Jaynes–Cummings–Hubbard model on the ruby lattice at filling 2

Each site of the infinite ruby lattice (the 3.4.6.4 tiling) holds any number of photons a, and one two-level atom with lowering operator σ, so that n = a†a + σ†σ counts excitations. A site has 2 hexagon bonds and 2 triangle bonds.
H = −Σ_hexagon K_ij − Σ_triangle K_ij + Σ u_i, with K_ij = a_i†a_j + h.c. and u = −30(a†σ + σ†a).
Bound e, the lowest energy per site at mean density ⟨n⟩ = 2.

Bounds and percentage ranges are rounded outwards (lower ends down, upper ends up), and the tail's coefficients down. Gaps and other percentages come from the printed numbers.

Anderson's bound writes H as a sum of overlapping cluster Hamiltonians h, each at least its lowest level. A chemical potential handles the density: replacing u by v = u + 14.3n shifts e by 28.6. Each h conserves N = Σ n, so small N can be diagonalized (levels at or near the minimum are rounded down, to certified floors). For the tail of large N, h is bounded by a sum of one-site floors, since ±K_ij ≤ n_i + n_j, and a tangent to the lower polariton, −30√n, gives u ≥ −31 − (225/31)n.
A hexagon bond has h = −K₁₂ + ¼(v₁ + v₂). For N = 0…8 the lowest levels are 0, −4.442, −8.166, −9.038, −9.3721, −9.35, −9.077, −8.614, −8.001. For whole n the floor is 0.76048n − 7.75 ≥ 0.7n − 7.75 on each end, so h ≥ 0.7N − 15.5, which is at least −9.2 from N = 9 on.
A triangle bond has the same h as a hexagon bond.
So e ≥ −28.6 − 9.3721 − 9.3721 ≥ −47.345.

Trial states bound e from above. The best Gutzwiller product of one-site states that was found has probabilities P(0), P(1), … ≈ 0.007, 0.303, 0.436, 0.201, 0.046, 0.006, 0.001, <0.001, … with |⟨a⟩| = 1.16 and |⟨σ⟩| = 0.42. From its unrounded amplitudes, on-site energy −41.263 and hopping −5.425 give e ≤ −46.688. Products of clusters of 2 sites, holding 1/6 of the hexagon bonds and 1/3 of the triangle bonds, give −46.702. Those of 3 sites, holding all the triangle bonds, give −46.722.

In the table, a cluster's bonds first have equal weights within a class, each with its share of its ends. Then each u, n and bond gets its own weight. The chemical potential is optimized for every entry. Sectors up to the listed N (lower for a row's smaller clusters) are certified one by one, on symmetric states, which hold the lowest level by Perron–Frobenius. Gaps from the reweighted bounds to −46.722 are relative to T = 5.44, the size of the hopping energy in the cluster product.
clusters | sites | N ≤ | states in the largest sector | e ≥ (equal) | e ≥ (reweighted) | gap | seconds
bonds | 2, 2 | 18 | 37 | −47.345 | −47.345 | 11% | 0.3
pairs of adjacent bonds of one class | 3, 3 | 17 | 596 | −47.115 | −47.109 | 7.1% | 2
triangles + hexagon bonds | 3, 2 | 14 | 145 | −47.222 | −47.217 | 9.1% | 0.4
4-rings | 4 | 18 | 3939 | −47.009 | −47.009 | 5.3% | 0.7

At the optimum the 4-site cluster has N = 8, and P(n) ≈ 0.007, 0.266, 0.483, 0.212, 0.031, 0.001, <0.001, …, against 0.007, 0.298, 0.442, 0.202, 0.045, 0.006, <0.001, … in the cluster product. Thus −47.009 ≤ e ≤ −46.722, and the Gutzwiller bound is too high by 0.62% to 6.0% of T.

With the hopping scaled by s, using reweighted 4-rings:
s | e ≥ | Gutzwiller e ≤
1/4 | −43.065 | −42.892
1/2 | −44.295 | −44.066
3/4 | −45.629 | −45.351
5/4 | −48.421 | −48.060
3/2 | −49.858 | −49.463
2 | −52.794 | −52.343
As e is concave in s, the true hopping energy at s = 1 is at least (−52.794 + 46.722)/1 = −6.072 and at most (−46.722 + 43.065)/0.75 = −4.876.